Choosing moments to bound the energy of a C₁₂H₁₂ hydrocarbon with one square in the Hubbard model

The molecule is C₁₂H₁₂, with the SMILES C=CC=CC=CC1=CC(=C)C1=C. Its 12 carbons, numbered in that order, have one π orbital each, and the 12 bonds are 1–2–…–10, 11–12, 7–11 and 9–11. The Hamiltonian is H = −t Σ hᵢⱼ + U Σ nᵢ↑nᵢ↓, where hᵢⱼ = Σσ (c†ᵢσ cⱼσ + h.c.) hops along a bond. Here t = 1 and U = 4, so energies are in units of t.

E₀ is the lowest energy of this finite lattice model with 12 π electrons. Which of 11 families of constraints raise a lower bound on it most cheaply?

Bounds are rounded outwards (lower ones down, upper ones up). Unless stated otherwise, gaps and percentages come from the printed numbers.

The Hückel levels are ±2.365, ±1.805, ±1.347, ±0.854, ±0.725 and ±0.281, so 12 free electrons close a shell below a gap of 0.562, at a total of −14.75. With the interaction, the best determinant found, which breaks spin symmetry with |n↑ − n↓| up to 0.88, gives E₀ ≤ −5.4666, and a Lanczos vector of spin 0 over 853,776 determinants gives E₀ ≤ −6.7324. Their difference, 1.2658, serves as the correlation energy.

A ground state makes the matrix ⟨A†B⟩ positive semidefinite for A, B in any list of operators, and has ⟨A†(Σnᵢ − 12)⟩ = 0, so the least ⟨H⟩ under these conditions is a lower bound. The first list has 1, cᵢσ, nᵢ, nᵢ↑nᵢ↓, cᵢ↑cᵢ↓, the spins Sᵢ and their adjoints. Averaging over spin rotations and particle–hole conjugation leaves 312 unknown moments, and the bound is −14.7545, which up to rounding is no better than dropping the interaction. No state has the optimal moments found. They make atom 11 empty, single and double with probabilities p₀ = 0.000, p₁ = 1.000 and p₂ = 0.000, for which Cauchy–Schwarz limits √(⟨h₇,₁₁⟩² + ⟨h₉,₁₁⟩² + ⟨h₁₁,₁₂⟩²) to √(8p₁)(√p₀ + √p₂) = 0.00, yet they have √(0.687² + 0.634² + 1.764²) = 2.00.

At atom 7 the equations of motion are
  [c₇↑, H] = −c₆↑ − c₈↑ − c₁₁↑ + 4n₇↓c₇↑,
  [n₇↓c₇↑, H] = 4n₇↓c₇↑ − (n₇↓c₆↑ − S⁻₇c₆↓ + c†₆↓c₇↑c₇↓) − (n₇↓c₈↑ − S⁻₇c₈↓ + c†₈↓c₇↑c₇↓) − (n₇↓c₁₁↑ − S⁻₇c₁₁↓ + c†₁₁↓c₇↑c₇↓).
They suggest some of these 11 candidates, each taken together with adjoints, spin-rotated images and i ↔ j:
- Hubbard operators: nᵢ↓cᵢ↑ on the 12 atoms
- bond hops: c†ᵢσ cⱼσ′ on the 12 bonds
- spin-dressed electrons: Sᶻᵢcⱼ↑ + S⁻ᵢcⱼ↓ on the 12 bonds
- charge-dressed electrons: nᵢcⱼ↑ on the 12 bonds
- pair-dressed holes: c†ⱼ↓cᵢ↑cᵢ↓ on the 12 bonds
- electron triples: cᵢ↑cᵢ↓cⱼ↑ on the 12 bonds
- spin-dressed Hubbard operators: Sᶻᵢ(nⱼ↓ − ½)cⱼ↑ + S⁻ᵢ(nⱼ↑ − ½)cⱼ↓ on the 12 bonds
- distant spin dressings: Sᶻᵢcₖ↑ + S⁻ᵢcₖ↓ on the 13 pairs i, k two bonds apart
- distant charge dressings: nᵢcₖ↑ on the 13 pairs i, k two bonds apart
- two-site density matrices: ρ ⪰ 0 on the 12 bonds
- three-site density matrices: ρ ⪰ 0 on the 15 connected triples

Each round tries every candidate left. The table gives the share of the remaining gap that it closes, and in brackets the moments that it adds. Of those that close at least 2% and a third of the round's largest share, the best per added moment is kept. A row ends when its family is kept. We stop after six rounds. Figures for sets whose bounds aren't printed use unrounded values.

candidate | round 1 | round 2 | round 3 | round 4 | round 5 | round 6
Hubbard operators | 87% (96) | 77% (84)
bond hops | 82% (367) | 70% (367) | 6% (367) | 18% (352) | 0.3% (352) | 0% (292)
spin-dressed electrons | 0% (249) | 40% (237) | 55% (357)
charge-dressed electrons | 65% (249) | 41% (237) | 16% (357) | 5% (561) | 8% (765) | 8% (690)
pair-dressed holes | 55% (222) | 24% (222) | 9% (342) | 6% (576) | 10% (780) | 11% (690)
electron triples | 0% (159) | 8% (147) | 0% (147) | 0% (147) | 0% (147) | <0.1% (102)
spin-dressed Hubbard operators | 0% (279) | 13% (267) | 29% (357) | 47% (546)
distant spin dressings | 0% (280) | 16% (280) | 32% (410) | 46% (662) | 39% (894) | 31% (834)
distant charge dressings | 0% (280) | 4% (280) | 5% (410) | 3% (667) | 5% (869) | 6% (809)
two-site density matrices | 41% (12)
three-site density matrices | 78% (548) | 63% (536) | 24% (510) | 34% (435) | 19% (375)

round | added | moments | largest block | seconds for the kept set | E₀ ≥ | gap/correlation energy
1 | two-site density matrices | 324 | 13 | 0.4 | −11.4304 | 371%
2 | Hubbard operators | 408 | 24 | 0.5 | −7.7961 | 84%
3 | spin-dressed electrons | 765 | 48 | 0.8 | −7.2077 | 38%
4 | spin-dressed Hubbard operators | 1311 | 72 | 2.7 | −6.9863 | 20%
5 | three-site density matrices | 1686 | 72 | 5.7 | −6.9379 | 16%
6 | distant spin dressings | 2520 | 98 | 14 | −6.8736 | 11%

The spin-dressed electrons work together with the two-site density matrices: they raise the bound by under 0.001 in round 1, but by 1.880 in round 2. Once the Hubbard operators are in, the gain from bond hops falls from 3.292 to 0.064. Leaving one family out of the final set multiplies its gap by 1.00 (two-site density matrices), 2.9 (Hubbard operators), 1.92 (spin-dressed electrons), 1.75 (spin-dressed Hubbard operators), 1.10 (three-site density matrices) and 1.46 (distant spin dressings).

Here are some uncertified moments of the optima found, beside the trial state's. Some spin correlations are left out.

moment | round 1 | round 2 | round 6 | trial state
⟨n₁↑n₁↓⟩ | 0.065 | 0.058 | 0.069 | 0.072
⟨n₂↑n₂↓⟩ | 0.065 | 0.098 | 0.100 | 0.099
⟨n₃↑n₃↓⟩ | 0.065 | 0.087 | 0.099 | 0.098
⟨n₄↑n₄↓⟩ | 0.059 | 0.090 | 0.101 | 0.101
⟨n₅↑n₅↓⟩ | 0.059 | 0.090 | 0.101 | 0.100
⟨h₁₂⟩ | 1.348 | 1.213 | 1.221 | 1.279
⟨h₂₃⟩ | 1.348 | 0.985 | 0.830 | 0.746
⟨h₃₄⟩ | 1.285 | 1.052 | 1.120 | 1.167
⟨h₄₅⟩ | 1.286 | 1.026 | 0.898 | 0.799
⟨h₅₆⟩ | 1.271 | 1.052 | 1.107 | 1.155
⟨S₁·S₂⟩ | – | – | −0.490 | −0.529
⟨S₂·S₃⟩ | – | – | −0.242 | −0.193
⟨S₃·S₄⟩ | – | – | −0.414 | −0.436
⟨S₄·S₅⟩ | – | – | −0.279 | −0.218

The mean occupations per one-electron orbital, each rounded on its own, are:

level | round 1 | round 2 | round 6 | trial state
−2.365 | 1.955 | 1.921 | 1.865 | 1.855
−1.805 | 1.982 | 1.875 | 1.823 | 1.812
−1.347 | 1.993 | 1.803 | 1.776 | 1.756
−0.854 | 1.891 | 1.649 | 1.670 | 1.656
−0.725 | 1.951 | 1.587 | 1.647 | 1.641
−0.281 | 1.885 | 1.270 | 1.397 | 1.456
0.281 | 0.114 | 0.730 | 0.604 | 0.544
0.725 | 0.049 | 0.413 | 0.353 | 0.359
0.854 | 0.109 | 0.351 | 0.330 | 0.344
1.347 | 0.007 | 0.197 | 0.224 | 0.244
1.805 | 0.017 | 0.125 | 0.176 | 0.188
2.365 | 0.045 | 0.079 | 0.135 | 0.145

With the multipliers checked in interval arithmetic, the families kept give −6.8736 ≤ E₀ ≤ −6.7324. For other values of U, here is the bracket with the first list and Hubbard operators, and the share of it that one more family closes.

U | 1 | 2 | 8 | 16
E₀ ≤ | −12.014 | −9.790 | −3.884 | −2.036
E₀ ≥ | −12.208 | −10.343 | −5.050 | −2.843
bond hops | 0% | 3% | 2% | 1%
spin-dressed electrons | 52% | 55% | 57% | 60%
charge-dressed electrons | 20% | 17% | 18% | 16%
pair-dressed holes | 11% | 9% | 5% | 2%
electron triples | 0% | 0% | 0% | 0%
spin-dressed Hubbard operators | 20% | 21% | 49% | 61%
distant spin dressings | 42% | 38% | 24% | 13%
distant charge dressings | 16% | 10% | 1% | 0.2%
two-site density matrices | 0% | 0% | 0% | 0%
three-site density matrices | 10% | 15% | 35% | 45%